Casimir bounds for Cu₉Ni₄ as a 13-site fragment of the simple cubic lattice

Sites 1, 3, 5, 6, 8…12 are Cu²⁺ (s = 1/2); sites 2, 4, 7, 13 are Ni²⁺ (s = 1). H = Σ J Sᵢ·Sⱼ over 20 bonds (model values, cm⁻¹):
J = 100 on 1–3, 1–5, 6–8, 6–10, 8–9, 8–12, 10–11, 10–12
J = 20 on 2–3, 2–6, 3–7, 4–5, 4–6, 5–7, 6–7, 7–9, 7–11, 9–13, 11–13, 12–13
Bound E₀, the lowest of its 41,472 energies, by splitting H into solvable pieces.

Bounds, including those in the coupled state's steps, are rounded outwards (lower ones down, upper ones up). Gaps, the slack and its shares come from the printed numbers.

If H is a sum of pieces, E₀ is at least the sum of their lowest eigenvalues. S(A) sums the spins on the sites A, so S(A)² = Σ s(s+1) + 2Σ Sᵢ·Sⱼ. Two such spins of sizes a and b, coupled to c (written a ⊗ b → c), have S(A)·S(B) = [c(c+1) − a(a+1) − b(b+1)]/2. Images are under the 4 symmetries generated by (8 10)(9 11) and (2 4)(3 5).

Minimizing each bond, E₀ ≥ −8×100×(1/2)×(1/2 + 1) − 12×20×(1/2)×(1 + 1) = −840. That would need S₆·S(2,4,7,8,10) = −3×1 − 2×0.75 = −4.5, below its minimum −2.5.

A star is a site with some of its neighbours. A linear program shares the couplings among stars:
  20 S₆·S(2,4,7,8,10) ≥ −20×(1/2)×(4 + 1) = −50
  20 S₃·S(1,2,7) ≥ −20×(1/2)×(5/2 + 1) = −35; likewise S₅·S(1,4,7)
  80 S₈·S(6,9,12) ≥ −80×(1/2)×(3/2 + 1) = −100; likewise S₁₀·S(6,11,12)
  20 S₉·S(7,8,13) ≥ −20×(1/2)×(5/2 + 1) = −35; likewise S₁₁·S(7,10,13)
  20 S₁₂·S(8,10,13) ≥ −20×(1/2)×(2 + 1) = −30
  80 S₁·S(3,5) ≥ −80×(1/2)×(1 + 1) = −80
Pairs in several pieces get their full J: 80 + 20 = 100 on 1–3, 6–8, 8–9, 8–12 (and pairs equivalent by symmetry). So E₀ ≥ −50 − 2×35 − 2×100 − 2×35 − 30 − 80 = −500. Bicliques such as S(1,7)·S(3,5) gain nothing.

Any state's mean energy bounds E₀ from above. A collinear state with 3, 5, 6, 9, 11, 12 down satisfies every bond and gives −8×25 − 12×10 = −320. In a coupled state Sᵢ acts as gᵢS(A) (projection theorem), with g = 1 at first. Joining A to B adds the energy K times the product S(A)·S(B), where K = Σ J gᵢgⱼ over the bonds between them:
  Align S(2,4,7) to 3: g = 1/3.
  Align S(3,5) to 1: g = 1/2.
  Align S(6,9,12) to 3/2: g = 1/3.
  S(6,9,12) with S₈, 3/2 ⊗ 1/2 → 1: product (2 − 3.75 − 0.75)/2 = −1.25, K = 3×100×(1/3) = 100, energy −125; g scales by (3.75 − 1.25)/2 = 5/4 and −1/4.
  S(6,8,9,12) with S₁₁, 1 ⊗ 1/2 → 3/2: product (3.75 − 2 − 0.75)/2 = 0.5, K = 0, energy 0; g scales by (2 + 0.5)/3.75 = 2/3 and 1/3.
  S₁ with S(3,5), 1/2 ⊗ 1 → 1/2: product (0.75 − 0.75 − 2)/2 = −1, K = 2×100×(1/2) = 100, energy −100; g scales by (0.75 − 1)/0.75 = −1/3 and 4/3.
  S(1,3,5) with S(2,4,7), 1/2 ⊗ 3 → 5/2: product (8.75 − 0.75 − 12)/2 = −2, K = 4×20×(1/3)×(2/3) = 160/9, energy −320/9; g scales by (0.75 − 2)/8.75 = −1/7 and 8/7.
  S(6,8,9,11,12) with S₁₀, 3/2 ⊗ 1/2 → 1: product (2 − 3.75 − 0.75)/2 = −1.25, K = 2×100×(5/18) + 100×(1/3) = 800/9, energy −1000/9; g scales by (3.75 − 1.25)/2 = 5/4 and −1/4.
  S(1…5,7) with S₁₃, 5/2 ⊗ 1 → 7/2: product (15.75 − 8.75 − 2)/2 = 2.5, K = 0, energy 0; g scales by (8.75 + 2.5)/15.75 = 5/7 and 2/7.
  S(1…5,7,13) with S(6,8…12), 7/2 ⊗ 1 → 5/2: product (8.75 − 15.75 − 2)/2 = −4.5, K = 4×20×(40/147)×(25/72) + 20×(40/147)×(5/12) + 2×20×(2/7)×(25/72) + 20×(2/7)×(5/12) > 16.1753, energy < −72.788.
So E₀ ≤ −125 − 100 − 320/9 − 1000/9 − 72.788 < −444.45, with S = 5/2.

method | certified E₀ | relative gap to −467.60
20 bonds | ≥ −840.00 | 80%
+ 87 stars | ≥ −500.00 | 6.9%
+ 9 bicliques | ≥ −500.00 | 6.9%
+ mixtures of S(A)², S(B)², S(A)·S(B) on pairs, ≤ 6 connected sites, stars or bicliques (0.8 s) | ≥ −500.00 | 6.9%
SDP, ⟨O†O⟩ ≥ 0 for O linear in the spins (42 moments, <0.1 s) | ≥ −893.94 | 91%
SDP, O quadratic (943 moments, 1 s) | ≥ −471.00 | 0.73%
collinear | ≤ −320.00 | 32%
coupled | ≤ −444.45 | 5.0%
matrix-product state (35 multiplets kept, S = 5/2, 1 s) | ≤ −467.60 | 0

Uncertified ⟨Sᵢ·Sⱼ⟩, averaged over images, in the matrix-product state (coupled state in brackets): −0.484 (−0.500) on 1–3, −0.517 (−0.444) on 2–3, −0.466 (−0.425) on 2–6, −0.552 (−0.444) on 3–7, −0.527 (−0.425) on 6–7, −0.367 (−0.382) on 6–8, −0.563 (−0.468) on 7–9, −0.432 (−0.417) on 8–9, −0.399 (−0.382) on 8–12, −0.629 (−0.491) on 9–13, −0.578 (−0.446) on 12–13. The last split's slack, −467.6 + 500 = 32.4, divides among its pieces by how far their means in that state (from unrounded correlations) exceed their minima:
piece | mean | minimum | share with images
80 S₈·S(6,9,12) | −95.8 | −100 | 26%
20 S₃·S(1,2,7) | −31.1 | −35 | 24%
20 S₆·S(2,4,7,8,10) | −43.8 | −50 | 19%
20 S₉·S(7,8,13) | −32.46 | −35 | 16%
20 S₁₂·S(8,10,13) | −27.5 | −30 | 8%
80 S₁·S(3,5) | −77.5 | −80 | 8%
Rounding makes the shares total 101%.